Closing an energy window from both sides: 9 electrons in 7 orbitals of Ni(CO)₄⁺ with its Ni–C8 bond stretched to 2.75 Å

Ni(CO)₄⁺, tetrahedral at the metal, with its Ni–C8 bond stretched from 1.76 to 2.75 Å. Bond lengths in Å: C4–O5, C6–O7 1.15. We keep 9 electrons in 7 localized ROHF/6-31G orbitals of the doublet, and freeze the other 74. Filled in the mean field: 1 = πz(C4–O5), 2 = π(C6–O7), 3 = d(Ni), 4 = d′(Ni). Half filled: 5 = d′′(Ni). Empty: 6 = π*(C6–O7), 7 = πz*(C4–O5).

H = Σ h_pq E_pq + ½ Σ (pq|rs)(E_pq E_rs − δ_qr E_ps), where E_pq = a_p†a_q + b_p†b_q, and a and b annihilate up and down electrons. Our bounds are for this finite model, defined by these rounded integrals, with h_pq = h_qp, (pq|rs) = (qp|rs) = (rs|pq) and all others zero. Repulsion integrals under 5 were replaced by their mean field. All energies are in millihartree.
h11 = −2762, h22 = −2731, h33 = −4959, h44 = −5007, h55 = −4948, h66 = −2581, h77 = −2650, h12 = −1, h13 = −29, h15 = 49, h17 = −151, h23 = 8, h24 = 3, h25 = 47, h26 = −148, h35 = 49, h36 = 141, h37 = −395, h46 = −48, h56 = −154, h57 = −178, h67 = 2
(11|11) = 628, (11|22) = 125, (11|33) = 212, (11|44) = 212, (11|55) = 203, (11|66) = 140, (11|77) = 519, (22|22) = 620, (22|33) = 206, (22|44) = 203, (22|55) = 208, (22|66) = 527, (22|77) = 144, (33|33) = 889, (33|44) = 846, (33|55) = 840, (33|66) = 275, (33|77) = 299, (44|44) = 931, (44|55) = 856, (44|66) = 271, (44|77) = 296, (55|55) = 927, (55|66) = 277, (55|77) = 284, (66|66) = 561, (66|77) = 168, (77|77) = 553
(17|17) = 149, (26|26) = 155, (34|34) = 32, (35|35) = 34, (36|36) = 5, (37|37) = 31, (45|45) = 35, (56|56) = 7, (57|57) = 8
(11|13) = 8, (11|15) = 17, (11|17) = −115, (11|26) = 13, (11|35) = 7, (11|37) = −42, (11|57) = −24, (22|17) = 14, (22|25) = 15, (22|26) = −112, (22|36) = 16, (22|37) = 10, (22|46) = −5, (22|56) = −20, (22|57) = 7, (33|13) = 14, (33|15) = −13, (33|17) = 50, (33|23) = −6, (33|25) = −12, (33|26) = 47, (33|35) = −12, (33|36) = −44, (33|37) = 119, (33|46) = 14, (33|56) = 44, (33|57) = 50, (33|67) = −5, (44|13) = 13, (44|15) = −13, (44|17) = 49, (44|23) = −6, (44|25) = −12, (44|26) = 46, (44|35) = −19, (44|36) = −42, (44|37) = 110, (44|46) = 15, (44|56) = 47, (44|57) = 50, (55|13) = 14, (55|15) = −14, (55|17) = 46, (55|23) = −6, (55|25) = −13, (55|26) = 47, (55|35) = −13, (55|36) = −40, (55|37) = 112, (55|46) = 14, (55|56) = 51, (55|57) = 59, (66|17) = 19, (66|26) = 15, (66|34) = −5, (66|36) = 16, (66|37) = 18, (66|56) = −15, (66|57) = 11, (77|13) = −8, (77|17) = 19, (77|26) = 20, (77|35) = 9, (77|36) = −8, (77|37) = −37, (77|56) = 8, (77|57) = −17
(13|17) = −18, (13|37) = 5, (15|17) = −13, (23|26) = 7, (25|26) = −12, (26|37) = 5, (34|47) = 6, (35|57) = 5, (36|37) = −7, (37|56) = 7, (37|57) = 14

We want a narrow window on the energy E of the lowest doublet. Is the lower bound or the trial state more at fault? The variational 2-RDM (two-electron reduced density matrix) lower bound, or bootstrap, is a semidefinite program. Its unknowns are the one- and two-body moments (expectation values), and it minimizes ⟨H⟩ under conditions that the true state meets. The moments that it finds, the minimizer, need not be those of any state. They can be taken real, and averaged over spin rotations. For an open shell, averaging over rotations makes the program smaller but the bound weaker. We start with the sum rules ⟨N⟩ = 9, ⟨E_pq N⟩ = 9⟨E_pq⟩ and ⟨S²⟩ = ¾, and with ⟨O†O⟩ ≥ 0 for every O that removes two electrons (the P condition), adds two (Q) or moves one (G). At each step we try further conditions, going on to larger ones, up to a limit, if none gains much. We shortlist them by their results, and from that list keep the cheapest that gains at least two thirds as much as the best. We then try some larger trial states, and take the smallest that would gain more than that condition did. As if full CI were out of reach, we allow at most 416 coefficients.

For orbital 1, say, α1 = a1†a1, β1 = b1†b1, α1′ = 1 − α1, n1 = E11, m1 = 2 − n1, q1 = n1 − 1, S1 is its spin, and z1 and s1 project on zero and single occupation. A configuration lists the number of electrons in each orbital. The upper bound comes from a cheap configuration-interaction (CI) trial state, here CI in the configurations 2222100, 2022120, 0222102, 2202102, 0222201 and 2212002, at −21546.922. Its main configurations, with their weights rounded down, are 2222100 95.7%, 2022120 2.2%, 0222102 1.9%, 2202102 0.02%, 0222201 0.02%. We start from the minimizer's likeliest configuration, and add others, now and later, in order of their gains in perturbation theory. Numbers are computed in floating point unless they are called proved. Proved bounds are rounded outwards. Unproved energies and gains can be off by 1 in their last digit, as we round them so that they add up. Working uses the printed numbers, an expectation value given without working uses the unrounded moments, and a 0 may be a small number rounded.

Step 1. P, Q and G give −21556.236, which leaves a gap of 9.314. We show a few of the moments, rounded, in units of 10⁻⁴. We mostly pick ones that differ a lot from the trial state's, or that a test below depends on.
moment | meaning | trial state | minimizer
m3 | holes in d(Ni) | 6 | 346
q5 | excess electrons in d′′(Ni) | 2 | 293
z2 | π(C6–O7) empty | 223 | 291
m1n7 | holes in πz(C4–O5) times electrons in πz*(C4–O5) | 795 | 1102
n6n7 | electrons in π*(C6–O7) times electrons in πz*(C4–O5) | 0 | 282
S2·S5 | spin correlation of π(C6–O7) and d′′(Ni) | 0 | 60
E62² | a pair from π(C6–O7) to π*(C6–O7) | −2921 | −3324
Against the trial state, the minimizer changes the terms of H that move no electrons by +23.38. Among the others, it saves most on moving a pair from π(C6–O7) to π*(C6–O7) (−6.25), then a pair from πz(C4–O5) to πz*(C4–O5) (−6.07), then an electron from d(Ni) to πz*(C4–O5) (−4.69).

Erdahl's T1 condition is ⟨O†O + OO†⟩ ≥ 0 for any sum O of products of three annihilators. The three-body terms cancel. T2 is like T1, but for products of a creator followed by two annihilators. The negative eigenvalues of the whole T1 matrix, over spin orbitals, add up to −1715 in those units, with most weight on products of the orbitals 256 (12%), 157 (11%), 127 (10%) and 236 (10%). Those of T2 add up to −8965, led by 1†37 (4%), 6†17 (4%), 2†36 (4%) and 1†36 (4%).

To find the numbered tests, we scan thousands of simple inequalities at the minimizer, and pick a few that it breaks, favouring short ones with a large estimated gain.

(1) The spin of d′′(Ni) can couple to π(C6–O7) only while that holds one electron, and S2·S5 is −¾ in a singlet and ¼ in a triplet. So S2·S5 ≤ ¼ s2.
⟨¼ s2 − S2·S5⟩ = ¼(34) − 60 = −51.5, which is impossible. The trial state gives 0.

(2) X = α1′ + α6 − α7 takes integer values, so X(X − 1) ≥ 0.
⟨½X(X − 1)⟩ = ⟨α7 + α1′α6 − α1′α7 − α6α7⟩ = 311 + 22 − 282 − 70 = −19, which is impossible. The trial state gives 3.6. Mixing in 19/22.6 ≈ 84% of the trial state would repair it, so alone it can close at most that much of the gap.

T2′ extends T2 by letting each of its two squares add its own single annihilators, on any of the same orbitals, to O. Three sets in braces give the orbitals for each of O's three factors. We can ask that a few orbitals have a positive reduced density matrix, with only the electron numbers and spins that the other orbitals can complete. Its higher moments are new unknowns, shared with any other condition on those orbitals.
A condition's cost is its number of Lagrange multipliers: one for an equation or inequality, and r(r + 1)/2 for each spin block with r rows, which makes 3724 for P, Q and G. Its least eigenvalue is that of its matrix at the current minimizer, in the moments' units, with a row for each distinct product of operators. Its gain is the rise in the bound when we add it and solve again. A density matrix has a row for each allowed state. Higher moments are chosen to make the least eigenvalue as large as possible, even where kept conditions share them.
To search for good orbitals for a type of condition, we estimate the gains of many choices, solve with up to three of the most promising, and list the best. Other candidates may just take the orbitals of a numbered test. In all we solve with 9 conditions, and list 5.
condition | cost | least eigenvalue | gain
(2) alone | 1 | – | 0.068
(1) alone | 1 | – | 0.066
density matrix of {2,5} | 15 | −26 | 0.068
T2′ on {3,5,6,7}†{1}{7} | 181 | −50 | 0.997
T1 on {1,3}{1,7}{2,6,7} | 218 | −35 | 0.695
We keep T2′ on {3,5,6,7}†{1}{7}, and the gap falls to 8.317.

We can also lower the upper bound. The trial state has 6 coefficients, one for each spin-adapted configuration, and we try some with more.
trial state | coefficients | fall in energy
the same CI with 2122110 and 1222101 added | 10 | 2.412
the same CI with 2122110, 1222101, 0022122, 2022210, 2212101, 2202111, 2112111 and 2212011 added | 23 | 4.138
CI with a fixed number of electrons in each group of orbitals (2 in {1,7}, 2 in {2,6}, 3 in {3,5}, 2 in {4}) | 34 | 2.532
CI with at most three singly occupied orbitals | 385 | 4.436
We move to the same CI with 2122110 and 1222101 added, at −21549.334, and the gap falls to 5.905.

Step 2.
moment | meaning | trial state | minimizer
m3 | holes in d(Ni) | 6 | 251
s5 | d′′(Ni) singly occupied | 9996 | 9809
m2n6 | holes in π(C6–O7) times electrons in π*(C6–O7) | 1001 | 1162
E62² | a pair from π(C6–O7) to π*(C6–O7) | −3049 | −3283
E53m2 | an electron from d(Ni) to d′′(Ni), times holes in π(C6–O7) | 0 | 241

The negative eigenvalues of T1 add up to −1273, led by 367 (20%), 256 (13%), 267 (7%) and 366 (7%). Those of T2 add up to −6871, led by 2†36 (5%), 1†36 (5%), 1†37 (4%) and 3†12 (4%).

(3) This tests the amplitude for moving an electron from d′′(Ni) to π*(C6–O7) with the T2 operators u = b3†a2a6, v = b5†a2a6 and w = b6†a2a6, writing (u,v) for ⟨u†v + vu†⟩.
(u,u) = ⟨α2β3′α6 + α2′β3α6′⟩ = ⟨α2′ − α2′β3′ − α2′α6 + β3′α6⟩ = 299 − 72 − 298 + 78 = 7
(v,v) = ⟨α2β5′α6 + α2′β5α6′⟩ = ⟨α6 + α2′β5 − α2′α6 − β5α6⟩ = 311 + 222 − 298 − 232 = 3
(w,w) = ⟨α2α6β6′ + α2′α6′β6⟩ = ⟨α6 − α2′α6 + α2′β6 − α6β6⟩ = 311 − 298 + 283 − 285 = 11
(u,v) = ⟨b5†b3α2′ − b5†b3α6⟩ = 57 − 46 = 11
(u,w) = ⟨b6†b3α2′ − b6†b3α6⟩ = 11 − (−7) = 18
(v,w) = ⟨b6†b5α2′ − b6†b5α6⟩ = −10 − 10 = −20
For O = u − v − w, (O,O) = 7 + 3 + 11 − 2(11) − 2(18) + 2(−20) = −77, which is impossible. The trial state gives 0.

(4) This tests the amplitude for moving an electron from d(Ni) to π*(C6–O7) with the T1 operators u = a2b3a6 and v = a2a6b6.
(u,u) = ⟨α2β3α6 + α2′β3′α6′⟩ = ⟨α6 + α2′β3′ − α2′α6 − β3′α6⟩ = 311 + 72 − 298 − 78 = 7
(v,v) = ⟨α2α6β6 + α2′α6′β6′⟩ = ⟨α2′ − α2′α6 − α2′β6 + α6β6⟩ = 299 − 298 − 283 + 285 = 3
(u,v) = ⟨b6†b3α2′ − b6†b3α6⟩ = 11 − (−7) = 18
For O = u − v, (O,O) = 7 + 3 − 2(18) = −26, which is impossible. The trial state gives 0.

Braces limit O to some orbitals.
We solve with 14 conditions, and list 8.
condition | cost | least eigenvalue | gain
(3) with any coefficients | 6 | −25 | 0.118
T1 on {2}{6}{3,6} | 7 | −16 | 0.090
T2 on {3,5,6}†{2}{6} | 27 | −33 | 0.146
T1 on {2,3,6} | 37 | −32 | 0.102
T2 on {3,5,6,7}†{2}{2,6} | 88 | −44 | 0.246
density matrix of {1,3,7} | 104 | −6.9 | 0.728
T2′ on {3,5,6}†{2}{6} | 111 | −35 | 0.152
T1 on {1,3}{1,7}{2,6,7} | 218 | −20 | 0.160
We keep the density matrix of {1,3,7}, and the gap falls to 5.177.

trial state | coefficients | fall in energy
the same CI with 0022122, 2022210, 2212101 and 2112111 added | 19 | 1.594
CI with a fixed number of electrons in each group of orbitals (2 in {1,7}, 2 in {2,6}, 3 in {3,5}, 2 in {4}) | 34 | 0.120
CISD (up to two electrons moved from 2222100) | 141 | 0.797
CI with at most three singly occupied orbitals | 385 | 2.024
We move to the same CI with 0022122, 2022210, 2212101 and 2112111 added, at −21550.928, and the gap falls to 3.583.

Step 3.
moment | meaning | trial state | minimizer
m3 | holes in d(Ni) | 10 | 163
s5 | d′′(Ni) singly occupied | 9994 | 9864
m2n6 | holes in π(C6–O7) times electrons in π*(C6–O7) | 1081 | 1153
E71² | a pair from πz(C4–O5) to πz*(C4–O5) | −2998 | −3091
E53m2 | an electron from d(Ni) to d′′(Ni), times holes in π(C6–O7) | 0 | 226
Against the trial state, the minimizer changes the terms of H that move no electrons by +8.21. Among the others, it saves most on moving a pair from πz(C4–O5) to πz*(C4–O5) (−1.39), then a pair from π(C6–O7) to π*(C6–O7) (−1.30), then an electron from d(Ni) to πz*(C4–O5) (−1.26).

The negative eigenvalues of T1 add up to −968, led by 256 (18%), 267 (10%), 157 (8%) and 126 (7%). Those of T2 add up to −4892, led by 2†36 (7%), 5†26 (4%), 6†56 (4%) and 7†57 (4%).

(5) This tests the amplitude for moving an electron from d(Ni) to π*(C6–O7) with the T2 operators u = b3†a2a6, v = b6†a2a6 and w = b5†a2a6.
(u,u) = ⟨α2β3′α6 + α2′β3α6′⟩ = ⟨α2′ − α2′β3′ − α2′α6 + β3′α6⟩ = 297 − 55 − 295 + 54 = 1
(v,v) = ⟨α2α6β6′ + α2′α6′β6⟩ = ⟨α6 − α2′α6 + α2′β6 − α6β6⟩ = 306 − 295 + 281 − 284 = 8
(w,w) = ⟨α2β5′α6 + α2′β5α6′⟩ = ⟨α6 + α2′β5 − α2′α6 − β5α6⟩ = 306 + 204 − 295 − 202 = 13
(u,v) = ⟨b6†b3α2′ − b6†b3α6⟩ = 10 − (−5) = 15
(u,w) = ⟨b5†b3α2′ − b5†b3α6⟩ = 54 − 50 = 4
(v,w) = ⟨b6†b5α2′ − b6†b5α6⟩ = −10 − 7 = −17
For O = 2u − 2v − w, (O,O) = 4(1) + 4(8) + 13 − 8(15) − 4(4) + 4(−17) = −155, which is impossible. The trial state gives 12.

(6) This tests the amplitude for moving an electron from d′′(Ni) to π*(C6–O7) with the T1 operators u = a2b5a6 and v = a2a6b6.
(u,u) = ⟨α2β5α6 + α2′β5′α6′⟩ = ⟨α2′ − α2′β5 − α2′α6 + β5α6⟩ = 297 − 204 − 295 + 202 = 0
(v,v) = ⟨α2α6β6 + α2′α6′β6′⟩ = ⟨α2′ − α2′α6 − α2′β6 + α6β6⟩ = 297 − 295 − 281 + 284 = 5
(u,v) = ⟨b6†b5α2′ − b6†b5α6⟩ = −10 − 7 = −17
For O = u + v, (O,O) = 0 + 5 + 2(−17) = −29, which is impossible. The trial state gives 0.

We solve with 10 conditions, and list 6.
condition | cost | least eigenvalue | gain
(5) with any coefficients | 6 | −18 | 0.094
T1 on {2,5,6} | 37 | −44 | 0.108
T2 on {3,5,6,7}†{2}{2,6} | 88 | −42 | 0.184
T2′ on {2,3,5,6}†{6}{2,6} | 220 | −43 | 0.212
T2 on {2,3,6}†{5,6}{2,3,5,6} | 786 | −56 | 0.290
density matrix of {3,5,6,7} | 847 | −2.1 | 1.373
We keep the density matrix of {3,5,6,7}, and the gap falls to 2.210.

trial state | coefficients | fall in energy
the same CI with 2202111, 2212011, 1022121, 0122112, 2122200, 1222200, 2002122 and 2012121 added | 32 | 0.344
multireference CISD (up to two electrons moved from 2222100 or 2022120) | 221 | 0.409
multireference CISD (up to two electrons moved from 2222100, 2022120 or 0222102) | 296 | 0.504
CI with at most three singly occupied orbitals | 385 | 0.430
The condition gained more, so the trial state stays.

Step 4.
moment | meaning | trial state | minimizer
q5 | excess electrons in d′′(Ni) | 5 | 158
s5 | d′′(Ni) singly occupied | 9994 | 9823
m2n6 | holes in π(C6–O7) times electrons in π*(C6–O7) | 1081 | 1144
E73 | an electron from d(Ni) to πz*(C4–O5) | −68 | −231
E53n6 | an electron from d(Ni) to d′′(Ni), times electrons in π*(C6–O7) | 0 | 193

The negative eigenvalues of T1 add up to −521, led by 157 (17%), 256 (16%), 366 (11%) and 127 (10%). Those of T2 add up to −3272, led by 2†36 (6%), 6†26 (4%), 5†26 (3%) and 2†26 (3%).

(7) This tests the amplitude for moving an electron from d′′(Ni) to π*(C6–O7) with the T1 operators u = a2a6b6, v = a2b3a6 and w = a2b5a6.
(u,u) = ⟨α2α6β6 + α2′α6′β6′⟩ = ⟨α2′ − α2′α6 − α2′β6 + α6β6⟩ = 296 − 294 − 278 + 276 = 0
(v,v) = ⟨α2β3α6 + α2′β3′α6′⟩ = ⟨α6 + α2′β3′ − α2′α6 − β3′α6⟩ = 307 + 38 − 294 − 36 = 15
(w,w) = ⟨α2β5α6 + α2′β5′α6′⟩ = ⟨α2′ − α2′β5 − α2′α6 + β5α6⟩ = 296 − 194 − 294 + 200 = 8
(u,v) = ⟨b6†b3α2′ − b6†b3α6⟩ = 10 − (−2) = 12
(u,w) = ⟨b6†b5α2′ − b6†b5α6⟩ = −15 − (−2) = −13
(v,w) = ⟨−b5†b3α2′ + b5†b3α6⟩ = −45 + 42 = −3
For O = 2u − v + w, (O,O) = 4(0) + 15 + 8 − 4(12) + 4(−13) − 2(−3) = −71, which is impossible. The trial state gives 0.

Three-positivity is ⟨O†O⟩ ≥ 0 for every O with terms of degree one and three, with the three-body moments as new unknowns.
We solve with 11 conditions, and list 6.
condition | cost | least eigenvalue | gain
T1 on {2,3,5,6} | 220 | −25 | 0.170
density matrices of {1,4,7}, {1,5,7}, {2,3,6} and {2,5,6} | 416 | −4.0 | 0.644
T2 on {2,3,6}†{5,6}{2,3,5,6} | 786 | −40 | 0.127
T2 on {3,4,5,6,7}†{2,6}{2,5,6} | 940 | −36 | 0.280
three-positivity on {2,5,6} | 1094 | −29 | 0.348
T1 on {1,2,6}{2,6,7}{1,3,5,6} | 1126 | −34 | 0.364
We keep the density matrices of {1,4,7}, {1,5,7}, {2,3,6} and {2,5,6}, and the gap falls to 1.566.

trial state | coefficients | fall in energy
the same CI with 2202111, 2212011, 1022121, 0122112, 2122200, 1222200, 2002122 and 2012121 added | 32 | 0.344
CI with at most one singly occupied orbital | 105 | −2.595
multireference CISD (up to two electrons moved from 2222100, 2022120 or 0222102) | 296 | 0.504
CISDT (up to three electrons moved from 2222100) | 345 | −0.692
The condition gained more, so the trial state stays.

Step 5. The unit is now 10⁻⁵.
moment | meaning | trial state | minimizer
q5 | excess electrons in d′′(Ni) | 50 | 982
s5 | d′′(Ni) singly occupied | 99935 | 98874
m2n7 | holes in π(C6–O7) times electrons in πz*(C4–O5) | 218 | 694
m3n7 | holes in d(Ni) times electrons in πz*(C4–O5) | 163 | 665
E73 | an electron from d(Ni) to πz*(C4–O5) | −685 | −2239
Against the trial state, the minimizer changes the terms of H that move no electrons by +5.04. Among the others, it saves most on moving an electron from d(Ni) to πz*(C4–O5) (−0.96), then a pair from π(C6–O7) to π*(C6–O7) (−0.66), then an electron from d′′(Ni) to πz*(C4–O5) (−0.63).

The negative eigenvalues of T1 add up to −3364, led by 256 (20%), 157 (14%), 126 (10%) and 127 (8%). Those of T2 add up to −15250, led by 5†26 (5%), 5†17 (5%), 2†25 (5%) and 1†15 (4%).

(8) X = α1′ + β2′ + α3′ − α7 takes integer values, so X(X − 1) ≥ 0.
⟨½X(X − 1)⟩ = ⟨α7 + α1′β2′ + α1′α3′ − α1′α7 + β2′α3′ − β2′α7 − α3′α7⟩ = 2750 + 17 + 38 − 2543 + 57 − 189 − 202 = −72, which is impossible. The trial state gives 10.3.

We solve with 24 conditions, and list 9. From a long list like this one we also drop some at random, but never the best of all.
condition | cost | least eigenvalue | gain
(8) alone | 1 | – | 0.026
T1 on {1,7}{3,5,7}{3,5,7} | 130 | −46 | 0.108
T2 on {3,5,6,7}†{6}{2,3,4} | 378 | −89 | 0.036
density matrix of {1,2,3,7} | 847 | −1.8 | 0.080
T1 on {1,2,6}{2,6,7}{1,3,5,6} | 1126 | −185 | 0.079
density matrices of {1,2,6,7} and {2,4,5,6} | 1694 | −6.0 | 0.243
T2 on {2,3,4,5,6,7}†{2,6}{2,3,4,5,6} | 5559 | −358 | 0.270
all of T1 | 6958 | −284 | 0.294
T2′ on {3,4,5,6,7}†{2,5,6}{2,3,4,5} | 7363 | −281 | 0.272
We keep the density matrices of {1,2,6,7} and {2,4,5,6}, and the gap falls to 1.323.

trial state | coefficients | fall in energy
the same CI with 2202111, 2212011, 1022121 and 0122112 added | 27 | 0.233
the same CI with 2202111, 2212011, 1022121, 0122112, 2122200, 1222200, 2002122 and 2012121 added | 32 | 0.344
multireference CISD (up to two electrons moved from 2222100 or 2022120) | 221 | 0.409
CI with at most three singly occupied orbitals | 385 | 0.430
We move to the same CI with 2202111, 2212011, 1022121, 0122112, 2122200, 1222200, 2002122 and 2012121 added, at −21551.272, and the gap falls to 0.979.

We stop here, at our limit of five steps.

These five additions cost 3242. Leaving out each addition in turn would lose 0.036, 0.337, 1.147, 0.197 and 0.243. For comparison, with the last trial state, P, Q and G would leave 2.332 with all of T1 at a cost of 6958, or 0.303 with all of T2′ at a cost of 74781.

For the member of the multiplet with Sz = S, which S₊ annihilates, instead of the average over rotations, P, Q and G alone would cost 10675 and leave an energy gap of 2.144.

For the conditions that we kept, the Lagrange multipliers write H as a constant plus terms with nonnegative expectation values (a sum-of-squares certificate, too long to print). Rounding them and the trial state, checking in exact arithmetic and rounding the result outwards proves −21552.252 ≤ E ≤ −21551.272.
Evaluating the certificate in the trial state shows where the remaining gap is, rounded so as to add up: 0.021 in P, 0.070 in Q, 0.363 in G, 0.053 in T2′ on {3,5,6,7}†{1}{7}, 0.061 in the density matrix of {1,3,7}, 0.275 in the density matrix of {3,5,6,7}, 0.054 in the density matrices of {1,4,7}, {1,5,7}, {2,3,6} and {2,5,6} and 0.082 in the density matrices of {1,2,6,7} and {2,4,5,6}. Full CI, which is affordable here, gives −21551.456, so 0.184 of the gap is the trial state's own error.